Weighted cluster bounds for the Kondo lattice model on the kagome lattice at n = 1

Spin-½ electrons move on an infinite two-dimensional lattice with sites A, B and C in each cell. Each site i also has a localized spin ½, labelled i′. Each cell's bonds, with the far end's cell offset in brackets, are A–B, A–C, B–C, B–A(1,0), C–A(0,1), B–C(1,−1). Each site has four bonds.

  H = −Σ_bonds t T_ij + Σ_sites J_K S_i·S_i′,

with T_ij = Σ_σ (c†_iσ c_jσ + h.c.), n_i = n_i↑ + n_i↓ and S_i the spin at i. Here t = 1 and J_K = 6. There is n = 1 electron per site, and e is the ground-state energy per site. How well do clusters of 2 to 5 sites, and stars, bound e from below?

Bounds are rounded outwards (lower ones down, upper ones up), and levels are rounded down unless marked “about”. Unless stated otherwise, gaps and percentages come from the printed numbers.

Single bonds. Sharing each site's terms equally among its bonds writes H as a sum of two-site operators h.
  6 per cell: h = −T_12 + 1.5(S_1·S_1′ + S_2·S_2′). With N = 0 to 4 electrons the lowest levels are 0, −0.375 − 0.25√37 ≥ −1.8957, −2.7711, −0.375 − 0.25√37 ≥ −1.8957 and 0.
A bond holds N = 2 on average, and that level lies on the levels' lower convex hull, so e ≥ 2 × [−2.7711] = −5.5422.

Stars. Give each site its own terms and half of each of its bonds. Its neighbours then enter through a single orbital 2, with hopping ½√(Σt²).
  Σt² = 4 × 1², so h = −T_12 + 6 S_1·S_1′, with lowest levels 0, −2.25 − 0.25√97 ≥ −4.7123, −4.7351, −2.25 − 0.25√97 ≥ −4.7123 and 0 for N = 0 to 4.
So e ≥ 3 × (−4.7351)/3 = −4.7351.

Upper bounds come from trial states. Uncorrelated sites, filled at random so as to minimize just the on-site terms, have energy −4.5. A Fermi sea among frozen local spins (hardly any net spin) gives e ≤ −2.2637. Separate strips holding 5/6 of the bonds, in matrix-product states of bond dimension 120, give e ≤ −4.6864. A gap is the distance from a lower bound to −4.6864, relative to the energy −4.5 + 4.6864 = 0.1864 gained over the uncorrelated sites.

Anderson's clusters. Averaging a ground state over the lattice's symmetries keeps its energy and gives equivalent terms equal means. All sites are equivalent. So if a cluster operator h has the same total coefficient, for each type of term, as one cell of H − μ Σ n_i, then 3e − 3μ = ⟨h⟩, which is at least the lowest level λ of h over all sectors of particle number and Sᶻ. Each bound has its own best μ, and a cluster's means refer to a mixture of the lowest states of h with the right density. The table gives the lower bound on e when each total is shared equally, and when the shares are optimized. Sites are named by position, so B10 is site B of cell (1,0).
row | sites | shape | bonds | largest sector | equal weights | optimized | gap | seconds
(a) | A00 B00 C00 | triangle | 3 | 56 | −4.9576 | −4.9576 | 145% | <0.1
(b) | A00 B00 C00 A01 | triangle, one dangling site | 4 | 346 | −4.9569 | −4.8099 | 66% | 0.5
(c) | A01 B01 C01 C10 A11 | two triangles | 6 | 2252 | −4.8772 | −4.7300 | 23% | 2
Optimized, (b) with 4 sites beats every equal-weight row.

Number the sites as listed, from 1. Row (b) has bonds 12 13 23 34. Its optimized weights, at μ = 0.01, round to
  h = −0.07 T_12 − 3.99(T_13 + T_23)/2 − 1.94 T_34 + 0.44(S_1·S_1′ + S_2·S_2′)/2 + 17.56 S_3·S_3′ − 0.2(n_1 + n_2)/2 + 0.16 n_3 + 0.01 n_4.
With 0, 1, 2, … electrons the lowest levels are about 0.00, −13.86, −14.24, −14.461, −14.460, −14.453, −14.34, −14.21, −0.06. The proved minimum gives e ≥ [−14.4606 + 0.01 × 3]/3 = −4.8102. A separate certificate, not shown, has less rounded coefficients, and its own minimum over all particle numbers gives −4.8099.

Row (c) has bonds 12 13 23 24 25 45. In its certificate, at μ = −0.09, h is the sum over rows of the coefficient times the average of the operators.
operators | equal share | mean at equal shares (uncertified) | optimized coefficient, rounded
T_ij, total −6:
  T_12, T_23, T_24, T_25 | 2/3 | 0.38 | −5.96
  T_13, T_45 | 1/3 | 0.39 | −0.04
S_i·S_i′, total 18:
  S_1·S_1′, S_3·S_3′, S_4·S_4′, S_5·S_5′ | 4/5 | −0.70 | 0.29
  S_2·S_2′ | 1/5 | −0.65 | 17.71
n_i, total 0.27:
  n_1, n_3, n_4, n_5 | 4/5 | 1.00 | 0.04
  n_2 | 1/5 | 1.00 | 0.23
The levels are about 0.00, −13.70, −13.81, −13.86, −13.891, −13.920, −13.87, −13.79, −13.71, −13.60, 0.54. The proved minimum gives e ≥ [−13.9200 − 0.09 × 3]/3 = −4.7300. Equal weights let ⟨S_2·S_2′⟩ exceed ⟨S_1·S_1′⟩ by 0.05, and the optimum brings both to about −0.71.

Reweighting (c) gains 0.1472, or 77% of its gap at equal weights. By the unrounded bounds of separate runs, reweighting only S_i·S_i′ gives 16% of that gain, only T_ij gives under 1% and only n_i gives under 1%. Reweighting all but S_i·S_i′ gives under 1%, all but T_ij gives 16% and all but n_i gives over 99%.

The gap 0.0436 of (c) splits among the terms of H by the difference of their uncertified means:
term | coefficient per site | mean in the bound | in the best trial state | part of the gap
T_ij | −2 | 0.2389 | 0.1874 | 0.103
S_i·S_i′ | 6 | −0.7087 | −0.7186 | −0.059

Result: −4.7300 ≤ e ≤ −4.6864, a gap of 23%. The lower bound comes from row (c), as worked above.